Magnetization curves of an Ising model on the lattice of corner-sharing octahedra, with J₁, J₂ and J₃

The infinite lattice of corner-sharing octahedra consists of the integer points (x, y, z) with exactly one odd coordinate, with metric R² = x² + y² + z². Each site has a spin σ = ±1, and H = Σ J σᵢσⱼ, counting each pair once, with couplings labelled by symmetry class.

class | R² | example | pairs per site
1 | 2 | (1,0,0) to (0,1,0) | 4
2 | 4 | (0,1,0) to (2,1,0), ends share 2 class-1 neighbours | 2
3 | 6 | (2,1,0) to (0,0,1) | 8

Bound the least energy per site E₀ at each magnetization M from 0 to 1, for (J₁, J₂, J₃) = (8, −1, 4), (4, 1, −1), (2, 2, −1), (5, 1, 2) and (12, 7, 2).

With spatial averages M = ⟨σ⟩ and C = ⟨σᵢσⱼ⟩, the energy per site is E = 4J₁C₁ + 2J₂C₂ + 8J₃C₃. An inequality that holds in every state of a small cluster can be averaged over all the cluster's symmetry images. That makes it a linear constraint on these moments in any configuration, periodic or not. Below, a, b, c, … are the values on a cluster's sites, in order, and brackets give the classes of their pairs. Coexisting domains of two structures attain the chord between their points (M, E). Kanamori's method proves a chord to be E₀ by writing E minus the chord as a sum of nonnegative terms.

For (8, −1, 4), E = 32C₁ − 2C₂ + 32C₃. A search of periodic cells suggests these structures, with moments (M, C₁, C₂, C₃):
I: σ = +1 only where x ≡ 1 mod 2 (3-site cell); (−1/3, −1/3, 1, −1/3); E = −70/3
II: σ = −1 only where x ≡ 1 mod 2 (3-site cell); (1/3, −1/3, 1, −1/3); E = −70/3
III: σ = +1 everywhere; (1, 1, 1, 1); E = 62

On the equilateral triangle a (1,2,0), b (0,0,1), c (2,1,2) [all pairs in class 3], ⟨(a+b+c)²⟩ = 3 + 6C₃ ≥ 1, as the sum is odd, so L₁ = 1 + 3C₃ ≥ 0.
On the equilateral triangle a (1,0,0), b (0,1,0), c (0,0,1) [all pairs in class 1], (a+b+c)² ≥ 1 gives L₂ = 1 + 3C₁ ≥ 0.
Chord I–II is exact, as E + 70/3 = (32/3)L₁ + (32/3)L₂ + 2(1 − C₂) ≥ 0.
On (2,1,0), (0,0,1) [in class 3], L₃ = ⟨(1−a)(1−b)⟩ = 1 − 2M + C₃ ≥ 0.
On (1,0,0), (0,1,0) [in class 1], L₄ = ⟨(1−a)(1−b)⟩ = 1 − 2M + C₁ ≥ 0.
Chord II–III is exact, as E − (128M − 66) = 32L₃ + 32L₄ + 2(1 − C₂) ≥ 0.

So in a field, with energy E − hM, M = 1/3 for 0 < h < 128 and M = 1 for h > 128. A linear program at fixed M also bounds E₀, starting from the range that the one-site moment leaves each term alone (Fréchet's inequalities). At the M of II these already give E₀ ≥ −70/3, which it attains. The L add nothing there.

For (4, 1, −1), E = 16C₁ + 2C₂ − 8C₃. The candidates are:
IV: σ = −1 only at (0,0,−1), (0,1,0), (0,3,0), (0,0,1), (1,0,2), (1,2,2), with periods (2,2,0), (2,−2,0), (2,0,4) (12-site cell); (0, −1/3, −1/3, 1/3); E = −26/3
V: σ = −1 only where 2x + z ≡ 0 mod 4 (6-site cell); (1/3, −1/3, 1/3, 1/3); E = −22/3
VI: σ = −1 only at (2,1,0), (2,3,0), (0,0,1), (1,2,2), (3,2,2), (0,0,3), with periods (4,0,0), (0,4,0), (0,0,4) (24-site cell); (1/2, 0, 0, 1/2); E = −4
III: M = 1, E = 10

On (2,1,0), (1,2,0), (0,0,1) [ab in class 1; ac, bc in 3], (a+b−c)² ≥ 1 gives L₅ = 1 + C₁ − 2C₃ ≥ 0.
On the square a (1,0,0), b (0,1,0), c (2,1,0), d (1,2,0) [ab, ac, bd, cd in 1; ad, bc in 2], ⟨(a+b+c+d−1)²⟩ = 5 − 8M + 8C₁ + 4C₂ ≥ 1, so L₆ = 1 − 2M + 2C₁ + C₂ ≥ 0.
Chord IV–V is exact, as E − (4M − 26/3) = (8/3)L₂ + 4L₅ + 2L₆ ≥ 0.
Chord V–VI is exact, as E − (20M − 14) = 8L₄ + 4L₅ + 2L₆ ≥ 0.
On (0,1,0), (2,1,0) [in class 2], L₇ = ⟨(1−a)(1−b)⟩ = 1 − 2M + C₂ ≥ 0.
Chord VI–III is exact, as E − (28M − 18) = 12L₄ + 4L₅ + 2L₇ ≥ 0.
So M = 0 for 0 < h < 4, M = 1/3 for 4 < h < 20, M = 1/2 for 20 < h < 28 and M = 1 for h > 28. At M = 0 the linear program's bound, with Fréchet's inequalities always kept, drops from −26/3 to −14 without L₂, −14 without L₅ and −10 without L₆. No other single L matters there.

For (2, 2, −1), E = 8C₁ + 4C₂ − 8C₃. The candidates are:
IV: M = 0, E = −20/3
VI: M = 1/2, E = −4
III: M = 1, E = 4

On (1,2,0), (0,0,1), (2,0,1) [bc in 2; ab, ac in 3], (b+c−a)² ≥ 1 gives L₈ = 1 + C₂ − 2C₃ ≥ 0.
Chord IV–VI is exact, as E − ((16/3)M − 20/3) = (8/3)L₅ + (8/3)L₆ + (4/3)L₈ ≥ 0.
Chord VI–III is exact, as E − (16M − 12) = 4L₄ + 4L₅ + 4L₇ ≥ 0.
So M = 0 for 0 < h < 16/3, M = 1/2 for 16/3 < h < 16 and M = 1 for h > 16. At M = 0 the linear program's bound drops from −20/3 to −8 without L₈. No other single L matters there.

For (5, 1, 2), E = 20C₁ + 2C₂ + 16C₃. The candidates are:
VII: σ = −1 only at (0,1,0), (0,0,1), (0,0,3), with periods (2,2,0), (2,0,2), (0,2,2) (6-site cell); (0, −1/3, 1/3, −1/3); E = −34/3
II: M = 1/3, E = −10
VIII: σ = −1 only at (1,0,0), with periods (2,2,0), (2,0,2), (0,2,2) (6-site cell); (2/3, 1/3, 1/3, 1/3); E = 38/3
III: M = 1, E = 38

On a (1,0,0), b (0,1,0), c (2,1,0), d (1,2,0), e (0,0,1), f (2,0,1) [ab, ac, ae, af, bd, be, cd, cf in 1; ad, bc, ef in 2; bf, ce, de, df in 3], ⟨(a+b+c+d+e+f−1)²⟩ = 7 − 12M + 16C₁ + 6C₂ + 8C₃ ≥ 1, so L₉ = 3 − 6M + 8C₁ + 3C₂ + 4C₃ ≥ 0.
Chord VII–II is exact, as E − (4M − 34/3) = (40/9)L₁ + (44/9)L₂ + (2/3)L₉ ≥ 0.
On the sites of L₉, ⟨(a+b+c+d+e+f−3)²⟩ = 15 − 36M + 16C₁ + 6C₂ + 8C₃ ≥ 1, so L₁₀ = 7 − 18M + 8C₁ + 3C₂ + 4C₃ ≥ 0.
Chord II–VIII is exact, as E − (68M − 98/3) = (40/3)L₃ + (44/3)L₄ + (2/3)L₁₀ ≥ 0.
Chord VIII–III is exact, as E − (76M − 38) = 16L₃ + 20L₄ + 2L₇ ≥ 0.
So M = 0 for 0 < h < 4, M = 1/3 for 4 < h < 68, M = 2/3 for 68 < h < 76 and M = 1 for h > 76.

For (12, 7, 2), E = 48C₁ + 14C₂ + 16C₃. The candidates are:
VII: M = 0, E = −50/3
IX: σ = −1 only at (0,1,0), (2,1,0), (0,3,0), (2,3,0), (0,0,1), (2,1,2), (1,2,2), (3,2,2), (2,3,2), (0,0,3), with periods (4,0,0), (0,4,0), (0,0,4) (24-site cell); (1/6, −1/3, 0, 1/6); E = −40/3
II: M = 1/3, E = −22/3
VI: M = 1/2, E = 8
VIII: M = 2/3, E = 26
III: M = 1, E = 78

On a (1,0,0), b (0,1,0), c (2,1,0), d (1,2,0), e (0,0,1), f (2,0,1), g (0,2,1), k (1,0,2), l (0,1,2), add these lines, whose means follow the arrows:
  −2(c + d + f + g + k + l) − 4(a + b + e) → −24M
  8(ab + ae + be) + 5(ac + af + bd + bg + ek + el) + 3(cd + cf + dg + fk + gl + kl) → 72C₁
  4(ad + ak + bc + bl + ef + eg) → 24C₂
  3(ag + al + bf + bk + ce + de) + cg + ck + df + dl + fl + gk → 24C₃
Over 2⁹ states the least sum is −24, so L₁₁ = 1 − M + 3C₁ + C₂ + C₃ ≥ 0.
Chord VII–IX is exact, as E − (20M − 50/3) = (8/3)L₂ + 2L₉ + 8L₁₁ ≥ 0.
On a (1,0,0), b (0,1,0), c (2,1,0), d (1,2,0), e (0,0,1), f (2,0,1), g (0,2,1), k (2,2,1), add:
  −2(e + f + g + k) − 4(a + b + c + d) → −24M
  3(ab + ac + bd + cd) + 2(ae + af + be + bg + cf + ck + dg + dk) → 28C₁
  2(ad + bc) + ef + eg + fk + gk → 8C₂
  ag + ak + bf + bk + ce + cg + de + df → 8C₃
Over 2⁸ states the least sum is −12, so L₁₂ = 3 − 6M + 7C₁ + 2C₂ + 2C₃ ≥ 0.
Chord IX–II is exact, as E − (36M − 58/3) = (4/3)L₂ + 2L₉ + 4L₁₂ ≥ 0.
On a (1,0,0), b (0,1,0), c (2,1,0), d (0,0,1), e (2,0,1) [ab, ac, ad, ae, bd, ce in 1; bc, de in 2; be, cd in 3], ⟨(a+b+c+d+e−2)²⟩ = 9 − 20M + 12C₁ + 4C₂ + 4C₃ ≥ 1, so L₁₃ = 2 − 5M + 3C₁ + C₂ + C₃ ≥ 0.
Chord II–VI is exact, as E − (92M − 38) = 8L₄ + 2L₁₀ + 8L₁₃ ≥ 0.
Chord VI–VIII is exact, as E − (108M − 46) = 16L₄ + 2L₇ + 4L₁₀ ≥ 0.
Chord VIII–III is exact, as E − (156M − 78) = 16L₃ + 48L₄ + 14L₇ ≥ 0.
So M = 0 for 0 < h < 20, M = 1/6 for 20 < h < 36, M = 1/3 for 36 < h < 92, M = 1/2 for 92 < h < 108, M = 2/3 for 108 < h < 156 and M = 1 for h > 156. At M = 0 the linear program's bound drops from −50/3 to −18 without L₂ and −18 without L₁₁. No other single L matters there.

The searches whose results were kept took 0.6 s.